Casimir bounds for spins 1 on an elongated triangular pyramid

All 7 sites have spin s = 1. H = Σ J Sᵢ·Sⱼ over 12 bonds:
J = 1 on 1–2, 1–3, 1–4, 1–7, 2–3, 2–5, 2–7, 3–6, 3–7, 4–5, 4–6, 5–6
Bound E₀, the lowest of its 2187 energies, by splitting H into solvable pieces.

Bounds are rounded outwards (lower ones down, upper ones up). Gaps, the slack and its shares come from the printed numbers.

If H is a sum of pieces, E₀ is at least the sum of their lowest eigenvalues. S(A) sums the spins on the sites A, so S(A)² = Σ s(s+1) + 2Σ Sᵢ·Sⱼ. Two such spins of sizes a and b, coupled to c (written a ⊗ b → c), have S(A)·S(B) = [c(c+1) − a(a+1) − b(b+1)]/2. Images are under the 6 symmetries generated by (2 3)(5 6) and (1 2)(4 5).

Minimizing each bond, E₀ ≥ −12×1×(1 + 1) = −24. That would need S₁·S(2,3,4,7) = −4×2 = −8, below its minimum −5.

A star is a site with some of its neighbours. A linear program shares the couplings among stars:
  0.5 S₁·S(2,3,4,7) ≥ −0.5×1×(4 + 1) = −2.5; likewise S₂·S(1,3,5,7) and S₃·S(1,2,6,7)
  0.5 S₄·S(1,5,6) ≥ −0.5×1×(3 + 1) = −2; likewise S₅·S(2,4,6) and S₆·S(3,4,5)
  0.5 S₇·S(1,2,3) ≥ −0.5×1×(3 + 1) = −2
Pairs in several pieces get their full J: 2×0.5 = 1 on 1–2, 1–4, 1–7, 4–5 (and pairs equivalent by symmetry). So E₀ ≥ −3×2.5 − 3×2 − 2 = −15.5. No weights do better: ⟨Sᵢ·Sⱼ⟩ = −4/3 on 1–2, 1–3, 1–7, 2–3, 2–7, 3–7; −1 on 1–4, 2–5, 3–6; −1.5 on 4–5, 4–6, 5–6 obeys all such inequalities at this energy. But it makes S(1,2,3,7)² = 8 + 2×(−6×4/3) = −8, below its minimum 0.

Adding triangles and tetrahedra:
  0.5 S(1,2,3,7)² ≥ 0
  0.5 S₄·S(1,5) ≥ −0.5×1×(2 + 1) = −1.5; likewise S₄·S(1,6), S₅·S(2,4), S₅·S(2,6), S₆·S(3,4) and S₆·S(3,5)
Pairs in several pieces get their full J: 2×0.5 = 1 on 1–4, 4–5 (and pairs equivalent by symmetry). Subtract the squares' s(s+1) terms, 2×2 = 4. So E₀ ≥ −6×1.5 − 4 = −13. Bicliques such as S(1,2)·S(3,7) gain nothing.

S(A)², S(B)² and S(A)·S(B) commute, so mixed pieces are solvable too, bonded or not:
  (1/75) S(1,2,7)·S(3,4,5) + (1/75) S(1,2,7)² + (1/450) S(3,4,5)² is least at 2 ⊗ 3 → 1: (1/75)×(−8) + (1/75)×6 + (1/450)×12 = 0 [3 images]
  (53/150) S₁·S(2,3,4,7) + (53/900) S(2,3,4,7)² is least at 1 ⊗ 3 → 2: (53/150)×(−4) + (53/900)×12 = −53/75 [3 images]
  (21/50) S₄·S(1,5,6) + (7/100) S(1,5,6)² is least at 1 ⊗ 3 → 2: (21/50)×(−4) + (7/100)×12 = −21/25 [3 images]
  −(11/45) S₄·S(2,3,7) + (11/180) S(2,3,7)² is least at 1 ⊗ 2 → 3: −(11/45)×2 + (11/180)×6 = −11/90 [3 images]
  −(7/225) S₁·S(5,6) + (7/900) S(5,6)² is least at 1 ⊗ 2 → 3: −(7/225)×2 + (7/900)×6 = −7/450 [3 images]
  (1/10) S₇·S(1,4) + (1/10) S(1,4)² is least at 1 ⊗ 1 → 0: (1/10)×(−2) + (1/10)×2 = 0 [3 images]
Pairs in several pieces get their full J: 2×53/150 + 11/90 + 53/450 + 2/75 + 2×1/75 = 1 on 1–2; 21/50 + 53/150 + 1/5 + 2×1/75 = 1 on 1–4; 7/50 + 53/450 + 1/75 + 1/225 − 7/225 − 11/45 = 0 on 1–5; 53/150 + 2×11/90 + 2×53/450 + 1/10 + 2×2/75 + 1/75 = 1 on 1–7; 2×21/50 + 7/50 + 7/450 + 1/225 = 1 on 4–5; 53/450 + 1/10 + 2×1/75 − 11/45 = 0 on 4–7 (and pairs equivalent by symmetry). Subtract the squares' s(s+1) terms, (401/150)×2 = 401/75. So E₀ ≥ −3×53/75 − 3×21/25 − 3×11/90 − 3×7/450 − 401/75 = −52/5.

Any state's mean energy bounds E₀ from above. A collinear state with 2, 3, 4 down frustrates 1–7, 2–3, 5–6 and gives −9×1 + 3×1 = −6. In a coupled state Sᵢ acts as gᵢS(A) (projection theorem), with g = 1 at first. Joining A to B adds the energy K times the product S(A)·S(B), where K = Σ J gᵢgⱼ over the bonds between them:
  Align S(2,6) to 2: g = 1/2.
  Align S(3,5) to 2: g = 1/2.
  Align S(4,7) to 2: g = 1/2.
  S₁ with S(4,7), 1 ⊗ 2 → 1: product (2 − 2 − 6)/2 = −3, K = 2×1×(1/2) = 1, energy −3; g scales by (2 − 3)/2 = −1/2 and 3/2.
  S(1,4,7) with S(3,5), 1 ⊗ 2 → 2: product (6 − 2 − 6)/2 = −1, K = 1×(−1/2)×(1/2) + 2×1×(1/2)×(3/4) = 0.5, energy −0.5; g scales by (2 − 1)/6 = 1/6 and 5/6.
  S(1,3,4,5,7) with S(2,6), 2 ⊗ 2 → 0: product (0 − 6 − 6)/2 = −6, K = 1×(−1/12)×(1/2) + 4×1×(5/12)×(1/2) + 2×1×(1/8)×(1/2) = 11/12, energy −5.5.
So E₀ ≤ −3 − 0.5 − 5.5 = −9, with S = 0.

method | certified E₀ | relative gap to −9.6006
12 bonds | ≥ −24.0000 | 150%
+ 49 stars | ≥ −15.5000 | 61%
+ 6 triangles and tetrahedra | ≥ −13.0000 | 35%
+ 6 bicliques | ≥ −13.0000 | 35%
18 pieces as above | ≥ −10.4000 | 8.3%
SDP, ⟨O†O⟩ ≥ 0 for O linear in the spins (6 moments, <0.1 s) | ≥ −12.7966 | 33%
SDP, O quadratic (56 moments, <0.1 s) | ≥ −10.1152 | 5.4%
collinear | ≤ −6.0000 | 38%
coupled | ≤ −9.0000 | 6.3%
diagonalization (blocks ≤ 105, <0.1 s) | −9.6007 to −9.6006 | 0

Uncertified ⟨Sᵢ·Sⱼ⟩, averaged over images, in the ground state (coupled state in brackets): −0.626 (−0.250) on 1–2, −1.596 (−1.333) on 1–4, −0.352 (−0.750) on 1–7, −0.627 (−0.667) on 4–5. The last split's slack, −9.6006 + 10.4 = 0.7994, divides among its pieces by how far their means in that state (from unrounded correlations) exceed their minima:
piece | mean | minimum | share with images
0.42 S₄·S(1,5,6) + 0.07 S(1,5,6)² | −0.736 | −0.84 | 39%
0.1 S₇·S(1,4) + 0.1 S(1,4)² | 0.074 | 0 | 28%
−(11/45) S₄·S(2,3,7) + (11/180) S(2,3,7)² | −0.089 | −11/90 | 12%
(53/150) S₁·S(2,3,4,7) + (53/900) S(2,3,4,7)² | −0.675 | −53/75 | 12%
(1/75) S(1,2,7)·S(3,4,5) + (1/75) S(1,2,7)² + (1/450) S(3,4,5)² | 0.015 | 0 | 6%
−(7/225) S₁·S(5,6) + (7/900) S(5,6)² | −0.0072 | −7/450 | 3%

Diagonalization finds S = 1 for the ground state, not the coupled state's 0. It puts other total spins, led by 0, above −9.5367, so at least 0.0639 higher.